17 + 1 unequal charges on the sphere S⁴ with the Coulomb repulsion 1/r

18 classical particles lie on the unit sphere in ℝ⁵: 17 of kind A with charge q = 1 and 1 of kind B with charge q = 3. A pair at chord distance r has the energy qq′ times 1/r. Enclose the lowest total energy E₀.

Bounds are rounded outwards (lower ones down, upper ones up). Unless stated otherwise, gaps come from the printed bounds, and shares of the gap are rounded so that they add up.

With t = x·y = 1 − r²/2, two unit charges have f(t) = 1/(2 − 2t)^(1/2). The zonal polynomials of S⁴ are P₁ = t, P₂ = (5t² − 1)/4, P₃ = (7t³ − 3t)/4, P₄ = (21t⁴ − 14t² + 1)/8, … By the addition theorem, Σ_ij z_i z_j P_k(t_ij) ≥ 0 for any weights z.

First take z = q. Then any h = Σ c_k P_k ≤ f with c₁, c₂, … ≥ 0 gives E₀ ≥ [400c₀ − 26h(1)]/2, as Σq = 20 and Σq² = 26. That is the Delsarte–Yudin problem for M = 200/13 ≈ 15.385 equal particles. If their low multipoles vanished, a particle's partners would have Σ t^j = M⟨t^j⟩ − 1, with the uniform average ⟨t^j⟩, that is −1, 2.0769, −1, 0.3187, … The best h of degree m touches f at the nodes t of their Gauss or Radau rule, with weights w, and proves 13 Σ w f. The table uses the unrounded t and w.
m | t (w) | f(t) | lower bound
1 | −0.070 (14.38) | 0.6837 | 127.85
2 | −1 (2), 0.080 (12.39) | 0.5000, 0.7374 | 131.73
3 | −0.613 (4.61), 0.187 (9.77) | 0.5567, 0.7843 | 133.015

A single h touches f at the same t for all pairs, whatever their charges. Instead give pairs of the kinds a and b their own h_ab = c_ab + Σ G_k[a, b] P_k ≤ f. If the matrices G_k are positive semidefinite, each multipole term T_k = ½ Σ_ij q_i q_j G_k[a_i, a_j] P_k(t_ij) is nonnegative, and E is a constant plus Σ_pairs qq′(f − h_ab) + Σ T_k. A certificate of degree 3, checked in interval arithmetic, is
h_AA = 0.76534 + 0.4387 P₁ + 0.2471 P₂ + 0.1009 P₃
h_AB = 0.74774 + 0.3754 P₁ + 0.1631 P₂ + 0.0355 P₃
The lone B has no pair of its own, and G_k[B, B] = 0.3213, 0.1077, 0.0125. The G_k pass an exact positivity test, with determinants 2.9×10⁻⁵, 1.1×10⁻⁵, 1.0×10⁻⁶. The constant is qq′c_ab for each pair, less ½q² Σ_k G_k[a, a] for each particle:
E₀ ≥ 136 × 0.76534 + 51 × 0.74774 − 8.5 × 0.7867 − 4.5 × 0.4415 = 133.54728.

Semidefinite programs give the best certificates. The middle columns are the dual optimum's nearest shell with at least 0.05 partners, as t (partners), and are uncertified.
degree | A around A | A around B | lower bound | seconds
1 | −0.038 (16) | −0.151 (17) | 127.99 | 0.07
2 | 0.131 (13.62) | −0.065 (15.39) | 131.97 | 0.1
3 | 0.276 (9.9) | −0.046 (15.04) | 133.551 | 0.1
4 | 0.268 (10.03) | 0.007 (13.51) | 133.577 | 0.2
7 | 0.268 (10.01) | 0.005 (13.54) | 133.578 | 0.3
14 | 0.268 (10.01) | 0.005 (13.54) | 133.578 | 0.7

The best of 800 numerical descents has its nearest pairs in these ranges (up to four in a row).
pairs | t (partners) | energy of all such pairs
A around A | 0.48 (0.12), 0.38 to 0.08 (9.29), −0.02 (0.71), −0.37 to −0.53 (3.76) | 99.443
A around B | 0.1 to 0.05 (8), −0.09 (3), −0.21 (3), −0.38 (1) | 34.321
So 133.578 ≤ E₀ ≤ 133.764. Relative to the correlation energy (the 15.84 saved over random positions), the gap is 4.7% with a single h of degree 3, and with matrices 36% at degree 1, 11% at 2, 1.3% at 3, 1.2% at 4, 1.2% at 7 and 1.2% at 14.

From unrounded values, the last gap comes from f − h on AA pairs (35%), T₇ (18%), T₄ (17%), f − h on AB pairs (15%) and other terms, each no larger (15% in all). In the degree-14 certificate, the top eigenvectors of G₁, G₂, …, times the charges, weight a B 2.52, 1.81, 0.67, −1.6 times as much as an A, against the charge ratio 3.